Beyond T2 with three-electron density matrices: BeCl⁺, (8e, 8o)

The bond length is set to 1.76 Å. H is the Coulomb Hamiltonian of 8 electrons in the 8 natural orbitals of a ¹A₁ CASSCF/cc-pVDZ solution, with 6 inner orbitals (4 a₁, 1 b₁, 1 b₂) kept full. This finite model is defined by its integrals in double precision, and its lower bounds say nothing about the continuum.

Orbitals (C2v labels; main atomic weights; outer means beyond the valence shells):
1 (a₁): σ on Cl; Cl 3s 82%, Be 2s 8%
2 (b₁), 3 (b₂): Cl 3pπ
4 (a₁): σ on Cl; Cl 3p 78%, Cl 3s 12%
5 (b₁), 6 (b₂): partly outer π
7 (a₁): outer σ
8 (a₁): outer Cl dδ

The determinant Φ with occupations |22220000⟩ lies at −473.8571 hartree. E is H's lowest singlet eigenvalue, in millihartree (mEh) from there, and −E will be called the correlation energy. How much of the gap that the two-electron conditions leave do the four three-electron conditions close, and which of them matter?

Energy bounds are rounded outwards (lower ones down, upper ones up). The gaps and percentages that follow come from the printed numbers, except the last sentence's shares, which are rounded to add up to 100%.

⟨H⟩ is linear in the one- and two-electron density matrices (the moments), so its minimum under conditions that every state obeys is a lower bound, here certified in interval arithmetic. The minimizing moments are called the optimum. With annihilators a, occupations n = a†a and their total N, ⟨B†B⟩ ≥ 0 for any linear combination B of monomials aa (D), a†a† (Q) or a†a (G). For aaa (T1) or a†aa (T2), the three-electron terms cancel in ⟨B†B + BB†⟩ ≥ 0. The moments are spin-invariant, and obey the sum rules ⟨X(N − 8)⟩ = ⟨XS_z⟩ = 0 for X = 1 or a†a.

Full CI (492 ¹A₁ functions) gives a state Ψ with the leading weights |22220000⟩ 0.960, |21211010⟩ 0.0053, |22110110⟩ 0.0053, |21121100⟩ 0.0042, |22200020⟩ 0.0034, |20222000⟩ 0.0028. Ψ proves E ≤ −78.0824 and is numerically exact, so a lower bound's gap to that is its own slack. With two-electron moments alone:
conditions | E ≥ | gap | gap over −E | seconds
DQG | −96.28 | 18.1976 | 23% | 0.3
DQG+T1 | −83.41 | 5.3276 | 6.8% | 0.7
DQG+T1+T2 | −78.354 | 0.2716 | 0.35% | 4.0

T1 and T2 each ask only that a sum of two squares be positive. With three-electron moments as further unknowns, each square can be held positive alone: ⟨B†B⟩ ≥ 0 for B of type aaa (D3) and a†a†a† (Q3), which add up to T1, and a†aa (E3) and a†a†a (F3), which add up to T2. The sum rules, now also with X = a†a†aa, tie the 56 electron triples to the 28 pairs. The unknowns grow from 352 to 4,488, and the new conditions are matrices of these sizes, by spatial symmetry.
operators | a₁ | a₂ | b₁ | b₂
D3, Q3, spin 1/2 | 52 | 32 | 42 | 42
D3, Q3, spin 3/2 | 12 | 16 | 14 | 14
E3, F3, spin 1/2 | 160 | 96 | 128 | 128
E3, F3, spin 3/2 | 64 | 48 | 56 | 56

Each line below adds some of them to DQG+T1+T2. An eigenvalue is the least value of a condition's mean square over B with coefficients of norm 1, and the last column has those below −10⁻⁵ of the conditions left out, at the optimum found. That optimum is uncertified. Its three-electron moments do not enter ⟨H⟩ and need not be unique, so one violated inequality can sometimes be mended at no cost, even where the whole condition cannot.
added | E ≥ | gap over −E | share of the DQG+T1+T2 gap closed | seconds | eigenvalues
D3 and Q3 | −78.354 | 0.35% | 0% | 88 | E3 −0.0017, F3 −0.0025
E3 | −78.1797 | 0.12% | 64% | 73 | Q3 −0.00021, F3 −0.00040
F3 | −78.1624 | 0.10% | 71% | 90 | D3 −0.00069, E3 −0.0012
E3 and F3 | −78.1150 | 0.042% | 88% | 102 | –
all four | −78.1147 | 0.041% | 88% | 139 | –

With D3 and Q3, the optimum violates F3, for example on orbitals 1 [σ on Cl], 2, 3 [Cl 3pπ], 5, 6 [partly outer π] and 7 [outer σ]. Take B₁ = a†₆↑a†₇↑a₂↓, B₂ = a†₅↑a†₇↑a₃↓, B₃ = a†₁↑a†₅↑a₆↓ and B₄ = a†₁↑a†₆↑a₅↓.
rounded mean of | Ψ | optimum
B₁†B₁ = n₂↓(1−n₆↑)(1−n₇↑) = n₂↓ − n₂↓n₆↑ − n₂↓n₇↑ + n₂↓n₆↑n₇↑ | 0.971100 | 0.970921
B₂†B₂ = n₃↓(1−n₅↑)(1−n₇↑) | 0.971100 | 0.970921
B₃†B₃ = (1−n₁↑)(1−n₅↑)n₆↓ | 0.000221 | 0.000200
B₄†B₄ = (1−n₁↑)n₅↓(1−n₆↑) | 0.000221 | 0.000200
B₁†B₂ = −(1−n₇↑)a†₂↓a†₅↑a₆↑a₃↓ | 0.000301 | 0.000319
B₁†B₃ = a†₂↓a₇↑a₆↑a†₁↑a†₅↑a₆↓ = a†₁↑a†₂↓a†₅↑a₇↑a₆↓a₆↑ | −0.000022 | 0.000005
B₁†B₄ = −(1−n₆↑)a†₁↑a†₂↓a₇↑a₅↓ | −0.006245 | −0.006375
B₂†B₃ = −(1−n₅↑)a†₁↑a†₃↓a₇↑a₆↓ | −0.006244 | −0.006375
B₂†B₄ = a†₃↓a₇↑a₅↑a†₁↑a†₆↑a₅↓ = a†₁↑a†₃↓a†₆↑a₇↑a₅↓a₅↑ | −0.000022 | 0.000005
B₃†B₄ = −(1−n₁↑)a†₆↑a†₆↓a₅↓a₅↑ | −0.000157 | −0.000185
For B = B₁ + B₂ + 102B₃ + 102B₄, the last column gives ⟨B†B⟩ = 0.970921 + 0.970921 + 10404×0.000200 + 10404×0.000200 + 2×0.000319 + 204×0.000005 − 204×0.006375 − 204×0.006375 + 204×0.000005 − 20808×0.000185 = −0.344360, against 0.717782 in Ψ. T2 lets this pass, because the optimum's ⟨BB†⟩ is about 155, which makes up for it. Imposing this 4×4 block alone gains next to nothing.

With E3, the optimum violates F3, for example on orbitals 1 [σ on Cl] and 2, 3 [Cl 3pπ]. Take B₁ = a†₁↑a†₃↑a₃↓ and B₂ = a†₁↑a†₂↑a₂↓.
rounded mean of | Ψ | optimum
B₁†B₁ = (1−n₁↑)(1−n₃↑)n₃↓ = n₃↓ − n₁↑n₃↓ − n₃↑n₃↓ + n₁↑n₃↑n₃↓ | 0.00004 | −0.00002
B₂†B₂ = (1−n₁↑)(1−n₂↑)n₂↓ | 0.00004 | −0.00002
B₁†B₂ = (1−n₁↑)a†₂↑a†₃↓a₃↑a₂↓ | 0.00000 | 0.00009
The last column's −0.00002 for B₁ is already impossible, and the cross term makes it worse. For B = B₁ − B₂, ⟨B†B⟩ = −0.00002 − 0.00002 − 2×0.00009 = −0.00022, against 0.00008 in Ψ. T2 lets this pass, because the optimum's ⟨BB†⟩ is about 0.014, which makes up for it. Imposing this 2×2 block alone gives E ≥ −78.1793, closing 0.4% of the gap of that rung.

With F3, the optimum violates E3, for example on orbitals 2 [Cl 3pπ], 4 [σ on Cl], 5 [partly outer π] and 8 [outer Cl dδ]. Take B₁ = a†₅↓a₄↑a₂↑ and B₂ = a†₅↓a₈↑a₅↑.
rounded mean of | Ψ | optimum
B₁†B₁ = n₂↑n₄↑(1−n₅↓) = n₂↑n₄↑ − n₂↑n₄↑n₅↓ | 0.97031 | 0.97022
B₂†B₂ = n₅↑(1−n₅↓)n₈↑ | 0.00038 | 0.00016
B₁†B₂ = (1−n₅↓)a†₂↑a†₄↑a₈↑a₅↑ | −0.01876 | −0.01874
In the last column the cross term's size exceeds the Cauchy–Schwarz limit √(0.97022×0.00016) = 0.01246. For B = B₁ + 36B₂, ⟨B†B⟩ = 0.97022 + 1296×0.00016 − 72×0.01874 = −0.17170, against 0.11207 in Ψ. T2 lets this pass, because the optimum's ⟨BB†⟩ is about 7.2, which makes up for it. Imposing this 2×2 block alone gives E ≥ −78.1621, closing 0.4% of the gap of that rung.

The optima can be compared with Ψ. In this selection, n with no arrow counts both spins, and S is an orbital's spin.
rounded mean of | Ψ | all four | DQG+T1+T2 | DQG
n₁ | 1.998 | 1.998 | 1.998 | 1.994
n₂, n₃ | 1.977 | 1.977 | 1.976 | 1.970
n₄ | 1.968 | 1.968 | 1.968 | 1.963
n₅, n₆ | 0.023 | 0.023 | 0.024 | 0.030
n₇ | 0.022 | 0.022 | 0.022 | 0.026
n₈ | 0.012 | 0.012 | 0.012 | 0.018
a†₇↑a†₇↓a₄↓a₄↑ | −0.059 | −0.059 | −0.059 | −0.074
a†₅↑a†₅↓a₂↓a₂↑ | −0.054 | −0.054 | −0.054 | −0.065
a†₅↑a†₅↓a₄↓a₄↑ | −0.046 | −0.046 | −0.046 | −0.064
S₄·S₇ | −0.008 | −0.008 | −0.008 | −0.005
S₂·S₅ | −0.007 | −0.007 | −0.007 | −0.006

So −78.1147 ≤ E ≤ −78.0824. The three-electron conditions divide the gap by about 0.2716/0.0323 = 8.4, for 35 times the run time. What is left is the sum of the certificate's squares in Ψ. In the one found, before rounding, F3 holds 56%, E3 holds 41% and D3 holds 3%.